Entropy of a five-state model with exclusions on the square lattice

Each site of the infinite square lattice is in one of the states a, b, c, d, e. Nearest neighbours may not form the pairs be, cc, dd, de or ee, in either order. All allowed configurations have weight 1. Bound κ = lim Z^(1/N), where Z sums these weights on a rectangle of N sites with free boundaries. The entropy per site is ln κ.

Bounds are rounded outwards (lower ones down, upper ones up), and the gaps between them come from the printed numbers.

Let λₙ and μₙ be the growth factors of Z per row on an open strip and on a cylinder, with rows of n sites. Building Z column by column instead uses a matrix S that is symmetric, because the weights are mirror symmetric. Rayleigh's principle for S, with half of a strip as trial vector, gives κ^(n−m) ≥ λₙ/λₘ for odd m < n, and tr Sⁿ gives κⁿ ≤ μₙ for even n (Calkin–Wilf).

Each growth factor is the top eigenvalue of a transfer matrix T. Rows equivalent under spatial symmetry form one class. Entry (i, j) sums the weights of all rows of class j that can follow one of class i. Rows that are forbidden, or that nothing can follow, are left out.

Strip of 1, on a, b, c, d, e: T = [1 1 1 1 1; 1 1 1 1 0; 1 1 0 1 1; 1 1 1 0 0; 1 0 1 0 0] maps (49, 43, 39, 34, 23) to (188, 165, 149, 131, 88), so 149/39 ≤ λ₁ ≤ 131/34. Numerically, λ₁ ≈ 3.8353.
Strip of 2, on aa, ab, ac, ad, ae, bb, bc, bd, cd, ce: T = [1 2 2 2 2 1 2 2 2 2; 1 2 2 2 1 1 2 2 2 1; 1 2 1 2 2 1 1 2 1 1; 1 2 2 1 1 1 2 1 1 1; 1 1 2 1 1 0 1 0 1 1; 1 2 2 2 0 1 2 2 2 0; 1 2 1 2 1 1 1 2 1 1; 1 2 2 1 0 1 2 1 1 0; 1 2 1 1 1 1 1 1 1 1; 1 1 1 1 1 0 1 0 1 1] maps (53, 49, 42, 40, 27, 45, 40, 36, 34, 24) to (682, 631, 542, 521, 351, 580, 515, 470, 439, 309), so 682/53 ≤ λ₂ ≤ 470/36. Numerically, λ₂ ≈ 12.925. Closing it changes nothing, so μ₂ = λ₂.
Cylinder of 3, on aaa, aab, aac, aad, aae, abb, abc, abd, acd, ace, bbb, bbc, bbd, bcd: T = [1 3 3 3 3 3 6 6 6 6 1 3 3 6; 1 3 3 3 2 3 6 6 6 4 1 3 3 6; 1 3 2 3 3 3 4 6 4 4 1 2 3 4; 1 3 3 2 2 3 6 4 4 4 1 3 2 4; 1 2 3 2 2 1 4 2 4 4 0 1 0 2; 1 3 3 3 1 3 6 6 6 2 1 3 3 6; 1 3 2 3 2 3 4 6 4 3 1 2 3 4; 1 3 3 2 1 3 6 4 4 2 1 3 2 4; 1 3 2 2 2 3 4 4 3 3 1 2 2 3; 1 2 2 2 2 1 3 2 3 3 0 1 0 2; 1 3 3 3 0 3 6 6 6 0 1 3 3 6; 1 3 2 3 1 3 4 6 4 2 1 2 3 4; 1 3 3 2 0 3 6 4 4 0 1 3 2 4; 1 3 2 2 1 3 4 4 3 2 1 2 2 3] maps (53, 51, 44, 43, 28, 49, 42, 41, 36, 24, 47, 41, 39, 35) to (2053, 1977, 1694, 1671, 1079, 1901, 1642, 1595, 1407, 933, 1825, 1590, 1519, 1355), so 1694/44 ≤ μ₃ ≤ 1642/42. Numerically, μ₃ ≈ 38.851.

Each eigenvalue lies between a Rayleigh quotient and the largest ratio (Tv)ᵢ/vᵢ of a positive vector (Collatz–Wielandt), and what follows uses those enclosures unrounded, or the exact values. The table takes the best m, and gives the least gap so far in ln κ over the entropy, Δ ≈ 1.23 per site. The time at n = 5 includes finding μ₅.
n | m | κ ≥ | κ ≤ | gap/Δ | time
2 | 1 | 3.3699 | 3.5952 | 5.3% | <0.01 s
3 | 1 | 3.3930 | – | 4.7% | <0.01 s
4 | 3 | 3.4164 | 3.4256 | 0.22% | 0.01 s
5 | 3 | 3.4167 | – | 0.21% | 0.05 s
6 | 5 | 3.41715 | 3.41802 | 0.021% | 0.4 s
7 | 5 | 3.41716 | – | 0.020% | 0.4 s
8 | 7 | 3.41717 | 3.41729 | 0.0029% | 15 s

Parity matters here: μ₃^(1/3) = 3.387 is below κ.

Altogether 1.228812 ≤ ln κ ≤ 1.228848. With activities exp(∓0.02) for state a, μ₈ gives κ ≤ 3.39305 and κ ≤ 3.44201. By convexity, with κ ≥ 3.41717, its share ρ of the sites obeys 0.3541 ≤ ρ ≤ 0.3622.